Temple's bound for an excited level of H₈⁷⁺ as a piece of the triangular lattice

Nuclei 1–8, each of charge 1, are fixed in the xy plane at (0,1), (1,0), (1,2), (2,1), (2,3), (3,2), (5,2) and (6,1), with x in units of 1.25 and y in units of 1.25√3. An electron in ℝ³, at distances r₁, …, r₈ from them, has H = −½Δ − 1/r₁ − … − 1/r₈ in atomic units. We enclose the lowest level E that transforms like z under Cs, about the centroid, from a trial function's mean ⟨H⟩ and variance σ².

Bounds are rounded outwards (lower ones down, upper ones up), and gaps come from the printed numbers. Each basis's ⟨H⟩ and Eckart's numerator are rounded up, and ρ and Eckart's denominator down.

The point group is Cs, and no two sites are equivalent. The distances, which the sums use unrounded, are
site | to 1 | to 2 | to 3 | to 4 | to 5 | to 6 | to 7 | to 8 | others' charge/distance, summed
1 | 0 | 2.5 | 2.5 | 2.5 | 5 | 4.33 | 6.61 | 7.5 | 1.92
2 | 2.5 | 0 | 4.33 | 2.5 | 6.61 | 5 | 6.61 | 6.61 | 1.68
3 | 2.5 | 4.33 | 0 | 2.5 | 2.5 | 2.5 | 5 | 6.61 | 2.18
4 | 2.5 | 2.5 | 2.5 | 0 | 4.33 | 2.5 | 4.33 | 5 | 2.26
5 | 5 | 6.61 | 2.5 | 4.33 | 0 | 2.5 | 4.33 | 6.61 | 1.76
6 | 4.33 | 5 | 2.5 | 2.5 | 2.5 | 0 | 2.5 | 4.33 | 2.26
7 | 6.61 | 6.61 | 5 | 4.33 | 4.33 | 2.5 | 0 | 2.5 | 1.76
8 | 7.5 | 6.61 | 6.61 | 5 | 6.61 | 4.33 | 2.5 | 0 | 1.42

All trial functions below have E's symmetry. If ρ is at most the next level of that symmetry, then ⟨(H−E)(H−ρ)⟩ ≥ 0, so E ≥ ⟨H⟩ − σ²/(ρ − ⟨H⟩) once ⟨H⟩ < ρ. Birman–Schwinger with N Sturmian shells on each of the 8 sites and a bounded tail certifies these floors under the first three such levels:
N | lowest | second | third | time
2 | −4.05 | −4.03 | −4.03 | 30 ms
4 | −2.28 | −2.12 | −2.02 | 30 ms
6 | −2.07 | −1.82 | −1.72 | 80 ms
8 | −2.04 | −1.76 | −1.68 | 0.4 s
10 | −2.034 | −1.752 | −1.664 | 2.5 s
So take ρ = −1.76.

Now give each site Gaussians with exponents 0.012×2.5ʲ, j = 0–16 for p, 0–7 for d and 2–5 for f, and keep their combinations of that symmetry; the interval integrals take 34 s. Temple uses the Ritz vector, and Lehmann's bound is Temple's maximized over the basis, which grows in j or in angular momentum, whichever gives the smaller σ². The split is the percentage of σ² within 0.1 of a site, from 0.1 to 1, and beyond 1 (uncertified).
basis | size | ⟨H⟩ | σ² ≤ | split | Temple | Lehmann | its gap/(−E)
p, j≤4 | 40 | −2.016 | 0.0300 | <1/33/67 | −2.14 | −2.12 | 5.1%
pd, j≤4 | 120 | −2.0305 | 0.0122 | 1/74/25 | −2.076 | −2.075 | 2.2%
pd, j≤6 | 168 | −2.03189 | 0.00278 | 5/32/63 | −2.0422 | −2.0417 | 0.48%
pdf, j≤6 | 264 | −2.03241 | 0.00110 | 12/78/10 | −2.0365 | −2.0364 | 0.20%
pdf, j≤8 | 296 | −2.032431 | 0.000162 | 30/20/50 | −2.03303 | −2.03300 | 0.028%
pdf, j≤11 | 320 | −2.032431 | 9.36×10⁻⁵ | 2/12/86 | −2.03278 | −2.03275 | 0.016%
pdf, j≤16 | 360 | −2.032431 | 9.25×10⁻⁵ | 1/12/87 | −2.03278 | −2.03274 | 0.015%
In the last row Temple's bound is 9.25×10⁻⁵/0.272 ≈ 0.00034 under ⟨H⟩, and beats the Sturmian floor −2.034.

Raising the top exponent from 2.9 to 18 divides σ² by 6.8 and lifts Temple's bound by 0.0035, while the unrounded ⟨H⟩ moves by 2×10⁻⁵.

Leaving out some of the 360 functions moves the two unrounded bounds as follows:
left out | ⟨H⟩ rises by | Lehmann falls by
j>8 | 2.0×10⁻⁷ | 0.00026
exponents up to 0.03 | 2.3×10⁻⁶ | 1.6×10⁻⁵
d | 0.0061 | 0.024
f | 0.00053 | 0.0057
those on {1} | 0.00055 | 0.0019
those on {2} | 9.2×10⁻⁵ | 0.00065
those on {3} | 0.0033 | 0.020
those on {4} | 0.0057 | 0.015
those on {5} | 0.00025 | 0.0018
those on {6} | 0.0043 | 0.0089
those on {7} | 8.1×10⁻⁵ | 0.00055
those on {8} | 6.2×10⁻⁶ | 5.2×10⁻⁵

The second level's floor from N = 4, −2.12, is under E itself and can't serve as ρ. With ρ = −1.82 from N = 6, Temple's last gap would be 0.00044 in place of 0.00034. Lehmann's method with two levels under ρ = −1.67 gives E ≥ −2.03267. Its floor for the second level of this symmetry, with the second Ritz value, puts that level in [−1.7503, −1.7491], which is [0.2821, 0.2836] above E. By Eckart's inequality, at most (⟨H⟩ − E)/(ρ − E) ≤ 0.00024/0.272 ≤ 0.00089 of the last Ritz vector's squared norm lies outside the true state. Altogether −2.03267 ≤ E ≤ −2.032431.